Order of two Bloch levels at L in a face-centred cubic lattice with space group Fd3̄

A particle in the infinite continuum has H = −∇² + V, with

V = C₁ + 0.1 C₂
C₁ = sin(x + y) sin z + cos(x − y) cos z
C₂ = cos(5x + y + 3z) − cos(5x + y − 3z) + cos(5x − y + 3z) + cos(5x − y − 3z) + cyclic

Lengths are in units of a/2π and energies of (2πħ/a)²/2m, for a cube of side a. Reciprocal vectors G = (h, j, l) have integer entries that are all even or all odd, and |G|² = h² + j² + l².

At Bloch vector k = (1/2, 1/2, 1/2), sector A is odd under (x, y, z) → (−y, −z, −x). Sector B is even under (−y, −z, −x). Bound their lowest levels, E_A and E_B, and Δ = E_B − E_A. “+ cyclic” adds the two images, under x → y → z → x, of all the terms before it in its sum.

Bounds are rounded outwards (lower ones down, upper ones up), and each term in a sum's upper bound is rounded up. Percentages, and bounds on Δ for this V, come from the printed numbers.

Term by term V ≥ −(1×2 + 0.1×12) = −3.2, and subdividing the cell proves V ≥ v = −2.27.

Sector A has symmetrized waves of kinetic energy 0.75, 2.75, 4.75, …, of which twelve are needed.

function | kinetic energy t | mean square
f₁ = sin(x/2 + y/2 + z/2) | 0.75 | 1/2
f₂ = sin(3x/2 − y/2 − z/2) + cyclic | 2.75 | 3/2
f₃ = sin(3x/2 + 3y/2 − z/2) + cyclic | 4.75 | 3/2
f₄ = sin(3x/2 + 3y/2 + 3z/2) | 6.75 | 1/2
f₅ = sin(9x/2 + y/2 + 5z/2) + cyclic | 26.75 | 3/2
f₆ = sin(9x/2 − 3y/2 + 5z/2) + cyclic | 28.75 | 3/2
f₇ = sin(9x/2 + y/2 − 7z/2) + cyclic | 32.75 | 3/2
f₈ = sin(9x/2 − 3y/2 − 7z/2) + cyclic | 34.75 | 3/2
f₉ = sin(11x/2 − y/2 − 5z/2) + cyclic | 36.75 | 3/2
f₁₀ = sin(11x/2 + 3y/2 − 5z/2) + cyclic | 38.75 | 3/2
f₁₁ = sin(11x/2 − y/2 + 7z/2) + cyclic | 42.75 | 3/2
f₁₂ = sin(11x/2 + 3y/2 + 7z/2) + cyclic | 44.75 | 3/2

C₁f₁ = (1/4) f₁ + (1/4) f₂ + (1/4) f₃ − (1/4) f₄
C₂f₁ = −(1/2) f₅ − (1/2) f₆ + (1/2) f₇ − (1/2) f₈ + (1/2) f₉ − (1/2) f₁₀ + (1/2) f₁₁ + (1/2) f₁₂
Vf₁ = 0.25 f₁ + 0.25 f₂ + 0.25 f₃ − 0.25 f₄ − 0.05 f₅ − 0.05 f₆ + 0.05 f₇ − 0.05 f₈ + 0.05 f₉ − 0.05 f₁₀ + 0.05 f₁₁ + 0.05 f₁₂

So f₁ has energy θ = 0.75 + 0.25 = 1, and squared couplings (after normalization) w₂ = 0.25²×3 = 0.1875, w₃ = 0.25²×3 = 0.1875, w₄ = 0.25² = 0.0625, w₅ = 0.05²×3 = 0.0075, w₆ = 0.05²×3 = 0.0075, w₇ = 0.05²×3 = 0.0075, w₈ = 0.05²×3 = 0.0075, w₉ = 0.05²×3 = 0.0075, w₁₀ = 0.05²×3 = 0.0075, w₁₁ = 0.05²×3 = 0.0075 and w₁₂ = 0.05²×3 = 0.0075. W = V − v is nonnegative with mean 2.52 in f₁, so Cauchy–Schwarz gives W ≥ |Wf₁⟩⟨Wf₁|/⟨f₁, Wf₁⟩ (Aronszajn). This rank-one term lifts the lowest level of −∇² + v from −1.52 to at least E, for any E between that and the next level, 0.48, at which Σ w/(t + v − E) ≤ 2.52²/(E + 1.52) − 2.52. At E = 0.27 the left side is 0.1875/0.21 + 0.1875/2.21 + 0.0625/4.21 + 0.0075/24.21 + 0.0075/26.21 + 0.0075/30.21 + 0.0075/32.21 + 0.0075/34.21 + 0.0075/36.21 + 0.0075/40.21 + 0.0075/42.21 ≤ 0.893 + 0.085 + 0.015 + 0.001 + 0.001 + 0.001 + 0.001 + 0.001 + 0.001 + 0.001 + 0.001 = 1.001 and the right is at least 1.027, so E_A ≥ 0.27. V averages −0.5 in f₂, so f₁ + u f₂ has energy (1 + 1.5 u + 6.75 u²)/(1 + 3 u²), and u = −0.18 gives E_A ≤ 0.87.

Sector B starts at t = 0.75, 2.75, 4.75, …, of which twelve are needed.

function | t | mean square
g₁ = cos(x/2 + y/2 + z/2) | 0.75 | 1/2
g₂ = cos(3x/2 − y/2 − z/2) + cyclic | 2.75 | 3/2
g₃ = cos(3x/2 + 3y/2 − z/2) + cyclic | 4.75 | 3/2
g₄ = cos(3x/2 + 3y/2 + 3z/2) | 6.75 | 1/2
g₅ = cos(9x/2 + y/2 + 5z/2) + cyclic | 26.75 | 3/2
g₆ = cos(9x/2 − 3y/2 + 5z/2) + cyclic | 28.75 | 3/2
g₇ = cos(9x/2 + y/2 − 7z/2) + cyclic | 32.75 | 3/2
g₈ = cos(9x/2 − 3y/2 − 7z/2) + cyclic | 34.75 | 3/2
g₉ = cos(11x/2 − y/2 − 5z/2) + cyclic | 36.75 | 3/2
g₁₀ = cos(11x/2 + 3y/2 − 5z/2) + cyclic | 38.75 | 3/2
g₁₁ = cos(11x/2 − y/2 + 7z/2) + cyclic | 42.75 | 3/2
g₁₂ = cos(11x/2 + 3y/2 + 7z/2) + cyclic | 44.75 | 3/2

C₁g₁ = −(1/4) g₁ + (1/4) g₂ + (1/4) g₃ − (1/4) g₄
C₂g₁ = (1/2) g₅ + (1/2) g₆ − (1/2) g₇ + (1/2) g₈ + (1/2) g₉ − (1/2) g₁₀ + (1/2) g₁₁ + (1/2) g₁₂
Vg₁ = −0.25 g₁ + 0.25 g₂ + 0.25 g₃ − 0.25 g₄ + 0.05 g₅ + 0.05 g₆ − 0.05 g₇ + 0.05 g₈ + 0.05 g₉ − 0.05 g₁₀ + 0.05 g₁₁ + 0.05 g₁₂

Here θ = 0.75 − 0.25 = 0.5, and w₂ = 0.25²×3 = 0.1875, w₃ = 0.25²×3 = 0.1875, w₄ = 0.25² = 0.0625, w₅ = 0.05²×3 = 0.0075, w₆ = 0.05²×3 = 0.0075, w₇ = 0.05²×3 = 0.0075, w₈ = 0.05²×3 = 0.0075, w₉ = 0.05²×3 = 0.0075, w₁₀ = 0.05²×3 = 0.0075, w₁₁ = 0.05²×3 = 0.0075 and w₁₂ = 0.05²×3 = 0.0075. Now W has mean 2.02, and E = 0.06 lies between −1.52 and 0.48. The sum is 0.1875/0.42 + 0.1875/2.42 + 0.0625/4.42 + 0.0075/24.42 + 0.0075/26.42 + 0.0075/30.42 + 0.0075/32.42 + 0.0075/34.42 + 0.0075/36.42 + 0.0075/40.42 + 0.0075/42.42 ≤ 0.447 + 0.078 + 0.015 + 0.001 + 0.001 + 0.001 + 0.001 + 0.001 + 0.001 + 0.001 + 0.001 = 0.548, against 2.02²/1.58 − 2.02 ≥ 0.562, so E_B ≥ 0.06. V averages 0.5 in g₂, so g₁ + u g₂ has energy (0.5 + 1.5 u + 9.75 u²)/(1 + 3 u²), and u = −0.089 gives E_B ≤ 0.44.

So far −0.81 ≤ Δ ≤ 0.17, which leaves the order open. Now let P project on a sector's n functions of least kinetic energy, listed above or not. Ritz's upper bound ignores the rest. Schur's lower bound keeps the couplings to them, but lowers V to −2.27 among them. Aronszajn's lowers W = V + 2.27 ≥ 0 to WP(PWP)⁻¹PW, and also bounds the second level, which Temple's inequality needs.

sector | n | Ritz (upper) | Schur | Aronszajn | Temple | (upper − best lower)/splitting | time
A | 1 | 1.00 | 0.20 | 0.27 | −2.73 | 163% | 5 ms
A | 3 | 0.835 | 0.813 | 0.813 | 0.736 | 4.9% | 6 ms
A | 7 | 0.8227 | 0.8197 | 0.8198 | 0.7761 | 0.65% | 8 ms
A | 17 | 0.8220 | 0.8200 | 0.8200 | 0.7810 | 0.45% | 10 ms
A | 40 | 0.82088 | 0.82009 | 0.82009 | 0.80041 | 0.18% | 23 ms
A | 94 | 0.82013248 | 0.82013167 | 0.82013167 | 0.82009727 | 0.00018% | 59 ms
B | 1 | 0.50 | 0.00 | 0.06 | −0.79 | 98% | 5 ms
B | 3 | 0.384 | 0.365 | 0.365 | 0.336 | 4.2% | 6 ms
B | 7 | 0.3731 | 0.3707 | 0.3707 | 0.3507 | 0.53% | 5 ms
B | 17 | 0.3728 | 0.3708 | 0.3708 | 0.3517 | 0.45% | 10 ms
B | 40 | 0.37171 | 0.37089 | 0.37089 | 0.36100 | 0.18% | 21 ms
B | 94 | 0.37093470 | 0.37093388 | 0.37093388 | 0.37091641 | 0.00018% | 59 ms

Hence −0.44919860 ≤ Δ ≤ −0.44919697, and B is lower. Among all the levels at this k (uncertified), E_A is band 2 and E_B is band 1.

First-order perturbation theory gives Δ = −0.5. Second order gives 1 − 0.1875/2 − 0.1875/4 − 0.0625/6 − 0.0075/26 − 0.0075/28 − 0.0075/32 − 0.0075/34 − 0.0075/36 − 0.0075/38 − 0.0075/42 − 0.0075/44 ≈ 0.847 for A, which is provably too high, by about 6.0% of |Δ|. For B it gives 0.5 − 0.1875/2 − 0.1875/4 − 0.0625/6 − 0.0075/26 − 0.0075/28 − 0.0075/32 − 0.0075/34 − 0.0075/36 − 0.0075/38 − 0.0075/42 − 0.0075/44 ≈ 0.347, which is provably too low, by about 5.3% of |Δ|.

By Hellmann–Feynman, ⟨C⟩ is a level's slope in that term's amplitude. The means in the converged states are uncertified, and the last column is proved.

term | mean in f₁ | in state A | in g₁ | in state B | Δ without the term
C₁ | 1/4 | −0.13 | −1/4 | −0.48 | [−0.000003, −0.000002]
C₂ | 0 | −0.04 | 0 | −0.04 | [−0.450, −0.449]